A Landau-level droplet of six bosons at L = 22 with Gaussian repulsion: bounds from smaller clusters

Six bosons in the plane are restricted to one Landau level, with orbitals of angular momentum 0, 1, 2, … and total angular momentum L = 22, which leaves 391 states. A pair of relative angular momentum m (even) has the energy V_m = (1/2)^m, as for a Gaussian potential in the lowest level. Bound the least interaction energy E.

Bounds are rounded outwards (lower ones down, upper ones up), the certificate's constant down, and the first term of each S(x) up. Gaps come from the printed numbers.

The energy is Σ V_m n_m, where n_m ≥ 0 is the mean number of pairs with that m, so conditions on the n_m bound it from below. The m of the 15 pairs sum to 6/2 times the part of L that isn't in the centre of mass, so Σ m n_m ≤ 6·22/2 = 66, a mean m ≤ 22/5. The optimum, on the convex hull of V_m, is n₄ = 12 and n₆ = 3, with V₄ = 1/16 and V₆ = 1/64, so E ≥ 12·(1/16) + 3·(1/64) → 0.79.

The guiding-centre structure factor at wave number √x is a mean square. Averaged over directions, that says S(x) = 3 exp(x/2) + Σ n_m L_m(x) ≥ 0, with Laguerre's L_m. With the first term rounded up, that optimum has S(0.8) ≈ 4.48 + 12·(−0.604) + 3·(−0.467) ≈ −4.2. Imposing it at 19 points up to x = 5 gives 1.99, at n₂ ≈ 7.24, n₄ ≈ 2.65 and n₈ ≈ 5.12 (rounded afterwards). The rounded certificate is V_m ≥ 0.4243 − 0.0465 m + 0.291 L_m(0.8) for m = 0, 2, …, 22, so E ≥ 15·0.4243 − 0.0465·66 − 0.291·4.48 ≥ 1.99.

Clusters give another bound. Let e_k(M) be the least energy of k particles with angular momentum M. Any k of the six have the same energy per pair as the whole, and a mean internal M ≤ 22(k − 1)/5, so the lower convex hull of e_k over all M ≤ 22 bounds that energy. Only M near the mean are listed, but the hull also takes in the others, bounded by diagonalization or by the hull for k − 1.
k = 3, mean M ≤ 44/5: for M = 4 to 13, e₃ ≥ 1.3125, 1.1367, 0.5093, 0.5093, 0.4545, 0.2174, 0.2174, 0.2174, 0.0867, 0.0867. The hull rests on M = 6 and 9, so E ≥ (15/3)·[(1/15)·0.5093 + (14/15)·0.2174] ≥ 1.18.
k = 4, mean M ≤ 66/5: for M = 9 to 18, e₄ ≥ 1.6146, 1.5104, 1.3657, 0.7952, 0.7952, 0.7543, 0.6461, 0.4483, 0.4483, 0.425. The hull rests on M = 12 and 16, so E ≥ (15/6)·[(7/10)·0.7952 + (3/10)·0.4483] ≥ 1.72.
k = 5, mean M ≤ 88/5: for M = 13 to 22, e₅ ≥ 2.5401, 2.3853, 1.9481, 1.891, 1.864, 1.753, 1.6504, 1.1015, 1.1015, 1.067. The hull rests on M = 15 and 20, so E ≥ (15/10)·[(12/25)·1.9481 + (13/25)·1.1015] ≥ 2.26.

From above, the best single configuration, in the orbitals 0² 4³ 10¹ (exponents are occupations), has n₀, n₂, …, n₁₄ ≈ 2.94, 5.63, 2.55, 1.38, 1.09, 0.56, 0.49, 0.37 and, from all its unrounded n_m, E ≤ 4.54. Diagonalization gives 1.45, 4.23, 4.58, 1.98, 1.12, 0.88, 0.55, 0.17 and E ≤ 2.84.
bound | largest matrix | E ≥ | gap/2.84 | time
pairs | 1 | 0.79 | 72% | –
pairs and S(x) | 1 | 1.99 | 30% | 2 ms
k = 3 | 21 | 1.18 | 58% | 10 ms
k = 4 | 108 | 1.72 | 39% | 10 ms
k = 5 | 255 | 2.26 | 20% | 30 ms

For L = 19 to 24, the best of these methods, rerun at each L, put E in [2.89, 3.48], [2.66, 2.99], [2.46, 2.94], [2.26, 2.84], [2.05, 2.70], [1.85, 2.30].